Weighted Anderson clusters for the spin-2 Heisenberg chain with biquadratic and bicubic exchange

Each site n ∈ ℤ has a spin Sₙ of length 2 (ħ = 1), and

H = Σₙ [Sₙ·Sₙ₊₁ − 0.5 (Sₙ·Sₙ₊₁)² − 0.05 (Sₙ·Sₙ₊₁)³].

Bound the ground-state energy per site, e, by sharing each coupling among its copies in a finite cluster, equally and then optimally.

Gaps come from the printed, rounded bounds.

If the translates of K add up to H, then e is at least K's lowest level. All bounds are verified and rounded outwards. On S₁…S₄, equal shares give

K = (1/3) (S₁·S₂ + S₂·S₃ + S₃·S₄) − (1/6) [(S₁·S₂)² + (S₂·S₃)² + (S₃·S₄)²] − (1/60) [(S₁·S₂)³ + (S₂·S₃)³ + (S₃·S₄)³].

The lowest sectors of K begin at −11.274 for total spin 0 (5 multiplets), −10.895 for 1 (12), −10.132 for 2 (16), −9.020 for 3 (17) and −9.605 for 4 (15). So e ≥ −11.274.

The lowest multiplet has ⟨S₁·S₂⟩ = −5.54, ⟨S₂·S₃⟩ = −3.85 and ⟨S₃·S₄⟩ = −5.54; ⟨(S₁·S₂)²⟩ = 31.35, ⟨(S₂·S₃)²⟩ = 21.23 and ⟨(S₃·S₄)²⟩ = 31.35; ⟨(S₁·S₂)³⟩ = −179.94, ⟨(S₂·S₃)³⟩ = −101.44 and ⟨(S₃·S₄)³⟩ = −179.94. To first order, moving part of a positive coupling to a copy with a higher mean, or of a negative coupling to a copy with a lower mean, raises the level, though the joint optimum need not follow this for every copy. Optimizing and rounding gives

K = 0.25 S₁·S₂ + 0.5 S₂·S₃ + 0.25 S₃·S₄ − 0.125 (S₁·S₂)² − 0.25 (S₂·S₃)² − 0.125 (S₃·S₄)² − 0.0125 (S₁·S₂)³ − 0.025 (S₂·S₃)³ − 0.0125 (S₃·S₄)³.

The lowest sectors of K begin at −11.0583 for total spin 0, −10.821 for 1, −10.325 for 2, −9.792 for 3 and −10.090 for 4. So e ≥ −11.059.

Matrix-product states of bond dimension χ give e ≤ −10.132 (χ = 2), −10.431 (χ = 4), −10.510 (χ = 8), −10.522 (χ = 16) and −10.527 (χ = 32 to 48). The table has each cluster's lower bound with equal shares, that level's total spin, and the bound with optimized shares. A gap is the distance to −10.527 as a fraction of that bound's depth below the infinite-temperature energy of −5.7.

cluster | states | equal shares | total spin | gap | optimized | gap | time
S₁S₂ | 25 | −13.2 | 0 | 55% | −13.2 | 55% | 0.01 s
S₁S₂S₃ | 125 | −11.059 | 2 | 11% | −11.059 | 11% | 0.01 s
S₁…S₄ | 625 | −11.274 | 0 | 15% | −11.059 | 11% | 0.04 s
S₁…S₅ | 3125 | −10.856 | 2 | 6.8% | −10.751 | 4.6% | 0.2 s
S₁…S₆ | 15625 | −10.935 | 0 | 8.5% | −10.749 | 4.6% | 5 s

So −10.749 ≤ e ≤ −10.527. The lower bound comes from the row S₁…S₆, by a separate certificate that is not printed. On S₁…S₅ optimizing gains 0.105. With the rest kept equal, reweighting Sₙ·Sₙ₊₁ alone recovers 73% of the unrounded gain; (Sₙ·Sₙ₊₁)² alone, 94%; (Sₙ·Sₙ₊₁)³ alone, 88% (separate gains need not add up).

On S₁…S₆, the rounded shares below, listed from left to right, prove e ≥ −10.750. This cluster's −10.749 in the table above uses the shares before rounding. At the optimum, some state of the lowest level gives all copies of a term one mean. The means are uncertified.

term | copies' means at equal shares | new shares | common mean at the optimum | trial state
Sₙ·Sₙ₊₁ | −5.43, −4.14, −5.10, −4.14, −5.43 | 0.082, 0.212, 0.395, 0.217, 0.094 | −4.848 | −4.740
(Sₙ·Sₙ₊₁)² | 30.27, 22.16, 27.44, 22.16, 30.27 | −0.045, −0.126, −0.158, −0.126, −0.045 | 25.330 | 24.597
(Sₙ·Sₙ₊₁)³ | −171.67, −109.97, −150.85, −109.97, −171.67 | −0.005, −0.012, −0.016, −0.012, −0.005 | −135.291 | −130.200

Periodic rings have the uncertified energies per site −11.0583 for 4 sites (below [−10.749, −10.527]), −10.0289 for 5 (above) and −10.7449 for 6 (inside).

With coupling J on (Sₙ·Sₙ₊₁)³, the cluster S₁…S₄ has these rounded best shares. The upper bounds use χ ≤ 16.

J | equal-share bound | shares of Sₙ·Sₙ₊₁ | (Sₙ·Sₙ₊₁)² | (Sₙ·Sₙ₊₁)³ | e ≥ | e ≤
−0.025 | −15.152 | 0.25, 0.5, 0.25 | −0.125, −0.25, −0.125 | −0.00625, −0.0125, −0.00625 | −14.665 | −13.800
−0.075 | −8.8 | 1/3, 1/3, 1/3 | −1/6, −1/6, −1/6 | −0.025, −0.025, −0.025 | −8.8 | −8.799999
−0.1 | −10.4 | 1/3, 1/3, 1/3 | −1/6, −1/6, −1/6 | −1/30, −1/30, −1/30 | −10.4 | −10.399999
−0.15 | −13.6 | 1/3, 1/3, 1/3 | −1/6, −1/6, −1/6 | −0.05, −0.05, −0.05 | −13.6 | −13.599999